H in a trap and in an electric field of 1: a lower bound from the local energy, built term by term

An electron moves at distance r from a nucleus of charge 1 fixed at the origin. A harmonic trap of frequency 0.5 is centred on the origin. An electric field of 1 is parallel to z. E is the ground-state energy. In atomic units
  H = −∇²/2 + V, with V = −1/r + z + r²/8.
A large variational calculation gives E ≈ −1.510968 (computed). The task is to prove a lower bound without a basis set.

The configurations are |z| ≤ r. The lowest state is unique and has no nodes, so it is a function of r and z. With Δ = ∇²,
  |∇r|² = 1, |∇z|² = 1, ∇r·∇z = z/r, Δr = 2/r, Δz = 0.

The local energy of φ = exp(−S) is
  W = Hφ/φ = V + ΔS/2 − |∇S|²/2.
For any state ψ of this form, integration by parts gives ⟨ψ|H − W|ψ⟩ = ∫|∇ψ − ψ∇φ/φ|²/2 ≥ 0, so E ≥ inf W (Barta's inequality). Here S must be finite inside the region. It may have cusps, but no kink across a surface, which would add a delta function to W. W is concave in the coefficients of S, so optimizing them is a convex problem with one constraint for each configuration, and only a few constraints are active. Adding a multiple of f to S changes W at the rate Δf/2 − ∇S·∇f. It can raise the best bound by at most its coefficient times the sum of these rates, weighted by the active constraints' Lagrange multipliers. Limits are for ε → 0⁺. Where W diverges, the constraint is that its leading coefficient is not negative, and the rates are those of that coefficient. The rates use the printed coefficients. Multipliers and optimized values are only computed. The multipliers add up to 1, apart from those where W diverges, and negligible ones are left out. “Proved” means that W ≥ the bound, with its denominators cleared, was verified rigorously for all configurations by Bernstein subdivision. Proved bounds are rounded down, and the gaps and their percentages come from the bounds and E as printed.

Start with S = αr + βz, for which
  W = (α − 1)/r − α²/2 − β²/2 − αβz/r + z + r²/8.
With β = 1.16 and α = 1.3, E ≥ −1.94 is proved, which leaves a gap of 0.43 to the computed E.
At the optimum, the active constraints are:
  (1) r = 4, z = −4 (along −z): W = −α²/2 + αβ − β²/2 + α/4 − 9/4, multiplier 0.93
  (2) r = 0.56, z = 0.56 (along +z): W = −α²/2 − αβ − β²/2 + 25α/14 − 5191/4375, multiplier 0.07
Constraint (1) lies on r = ℓ, z = −ℓ for some ℓ, where
  W = (α − 1)/ℓ − (α − β)²/2 − ℓ + ℓ²/8.

Each new term comes from a scan of simple ones, with constants sized from the variational wave function. Every candidate in turn is added, with all the coefficients roughly optimized, and one is picked by how much of the gap it closes, with a penalty for a long Δf. The other candidates shown are sampled afterwards, favouring those that gain, but leaving out any that beat it or nearly tie. Pairs of the candidates shown are tried too, though some may be skipped. A pair is kept only if it looks clearly better than those tried that include the term picked and have no tiny coefficient. The search also tries dropping a term that it added earlier, or changing any constant in it. These tries are reported only when they are adopted.

Round 1. About 45 candidates are tried for a term γf, including these:
  f = z²/r, Δf = 2/r − 4z²/r³.
  f = r², Δf = 6.
  f = z²/(20 + r²), Δf = 2/(20 + r²) − 14z²/(20 + r²)² + 8r²z²/(20 + r²)³.
  f = z²/(1 + r), Δf = 2/(1 + r) − 6z²/(r(1 + r)²) + 2z²/(1 + r)³.
  f = ln(3 + r − z), Δf = 6/(r(3 + r − z)²).
With all the coefficients optimized again:
  f | rates at (1), (2) | weighted sum | best γ | bound
  z²/r | −0.39, −4.2 | −0.66 | −0.35 | −1.75
  r² | 1.9, 0.24 | 1.8 | 0.057 | −1.88
  z²/(20 + r²) | −0.054, −0.090 | −0.057 | −11 | −1.67
  z²/(1 + r) | −0.29, −1.4 | −0.37 | −0.45 | −1.76
  ln(3 + r − z) | −0.019, 0.60 | 0.024 | 1.6 | −1.92
Keep z²/(20 + r²), so that S = αr + βz + γz²/(20 + r²).
With γ = −11, β = −0.5 and α = 1, E ≥ −1.676 is proved, which leaves a gap of 0.17.
At the optimum, the active constraints are:
  (1) r = 3.72, z = −3.38 (at 155° to +z): multiplier 0.998
  (2) r = 0.05, z = −0.05 (along −z): multiplier 0.002

Round 2. About 45 candidates are tried for a term δf, including these:
  f = ln(2 + r² − z²), Δf = 8/(2 + r² − z²)².
  f = 1/(20 + r − z), Δf = −2/(r(20 + r − z)²) + 4/(20 + r − z)³ − 4z/(r(20 + r − z)³).
  f = ln(5 + r²), Δf = 6/(5 + r²) − 4r²/(5 + r²)².
  f = ln(5 + r² − z²), Δf = 20/(5 + r² − z²)².
  f = ln(20 + r²), Δf = 6/(20 + r²) − 4r²/(20 + r²)².
  f = z³/(1 + r)², Δf = 6z/(1 + r)² − 16z³/(r(1 + r)³) + 6z³/(1 + r)⁴.
The rates are left out, because not all their weighted sums are reliable.
With all the coefficients optimized again:
  f | best δ | bound
  ln(2 + r² − z²) | −0.14 | −1.645
  1/(20 + r − z) | 360 | −1.635
  ln(5 + r²) | −4.4 | −1.583
  ln(5 + r² − z²) | −0.52 | −1.633
  ln(20 + r²) | no gain (meaning under about 1% of what is left to gain)
  z³/(1 + r)² | −0.89 | −1.592
Keep ln(5 + r²), so that S = αr + βz + γz²/(20 + r²) + δ ln(5 + r²).
With δ = −4.4, γ = −7.3, β = 0.26 and α = 3.01, E ≥ −1.584 is proved, which leaves a gap of 0.073.
At the optimum, the active constraints are:
  (1) r = 3.98, z = −3.72 (at 159° to +z): multiplier 0.69
  (2) r = 2.96, z = −2.76 (at 159° to +z): multiplier 0.2
  (3) r = 0.85, z = −0.27 (at 109° to +z): multiplier 0.11

Round 3. About 45 candidates are tried for a term ηf, including these:
  f = z/(10 + r), Δf = 2z/(10 + r)³ − 4z/(r(10 + r)²).
  f = z³/(5 + r)³, Δf = 6z/(5 + r)³ − 24z³/(r(5 + r)⁴) + 12z³/(5 + r)⁵.
  f = z²/(50 + r²), Δf = 2/(50 + r²) − 14z²/(50 + r²)² + 8r²z²/(50 + r²)³.
  f = rz, Δf = 4z/r.
  f = r².
  f = ln(1 + r + z), Δf = 2/(r(1 + r + z)²).
  f = 1/(20 + r − z).
With all the coefficients optimized again:
  f | rates at (1), (2), (3) | weighted sum | best η | bound
  z/(10 + r) | 0.0063, −0.0088, 0.010 | 0.0037 | 11 | −1.566
  z³/(5 + r)³ | −0.00086, −0.0099, −0.0038 | −0.0030 | −5.4 | −1.572
  z²/(50 + r²) | −0.0025, 0.026, 0.019 | 0.0056 | 4.6 | −1.571
  rz | −0.56, −2.7, −0.14 | −0.94 | −0.043 | −1.564
  r² | 0.64, 3.2, 0.34 | 1.1 | 0.13 | −1.539
  ln(1 + r + z) | −0.035, 0.056, −0.46 | −0.064 | −0.39 | −1.569
  1/(20 + r − z) | 0.00031, −0.00071, 0.0013 | 0.00021 | 320 | −1.559
Keep r², so that S = αr + βz + γz²/(20 + r²) + δ ln(5 + r²) + ηr².
With η = 0.13, δ = −1.9, γ = −4.4, β = 0.96 and α = 1.35, E ≥ −1.541 is proved, which leaves a gap of 0.030.
At the optimum, the active constraints are:
  (1) r = 4.65, z = −4.35 (at 159° to +z): multiplier 0.64
  (2) r = 2.64, z = −2.46 (at 159° to +z): multiplier 0.35
  (3) r = 0.33, z = 0.33 (along +z): multiplier 0.01
Constraint (3) lies on r = ℓ, z = ℓ for some ℓ, where
  W = (α − 1)/ℓ + 3η + ℓ + ℓ²/8 + γ/(20 + ℓ²) − 7γℓ²/(20 + ℓ²)² + 4γℓ⁴/(20 + ℓ²)³ + 3δ/(5 + ℓ²) − 2δℓ²/(5 + ℓ²)² − (α + β + 2ηℓ + 2γℓ/(20 + ℓ²) − 2γℓ³/(20 + ℓ²)² + 2δℓ/(5 + ℓ²))²/2.

Round 4. About 40 candidates are tried for a term ζf, including these:
  f = z³/(1 + r)².
  f = rz.
  f = z²/r.
  f = 1/(3 + r − z), Δf = −2/(r(3 + r − z)²) + 4/(3 + r − z)³ − 4z/(r(3 + r − z)³).
  f = ln(1 + r + z).
The rates are left out, because not all their weighted sums are reliable.
With all the coefficients optimized again:
  f | best ζ | bound
  z³/(1 + r)² | −0.089 | −1.5364
  rz | no gain
  z²/r | −0.071 | −1.5360
  1/(3 + r − z) | −8.2 | −1.5150
  ln(1 + r + z) | −0.20 | −1.5353
Keep 1/(3 + r − z), so that S = αr + βz + γz²/(20 + r²) + δ ln(5 + r²) + ηr² + ζ/(3 + r − z).
With ζ = −8.2, η = 0.245, δ = −0.27, γ = −0.2, β = 1.952 and α = 0.1256, E ≥ −1.5151 is proved, which leaves a gap of 0.0041.

In all, S = 0.1256r + 1.952z − 0.2z²/(20 + r²) − 0.27 ln(5 + r²) + 0.245r² − 8.2/(3 + r − z)
gives E ≥ −1.5151. The gap is 0.96% of the first one. Optimized, all the terms give −1.5150, and leaving out one that was added earlier would give:
  without z²/(20 + r²): −1.5179
  without ln(5 + r²): −1.5205
  without r²: −1.567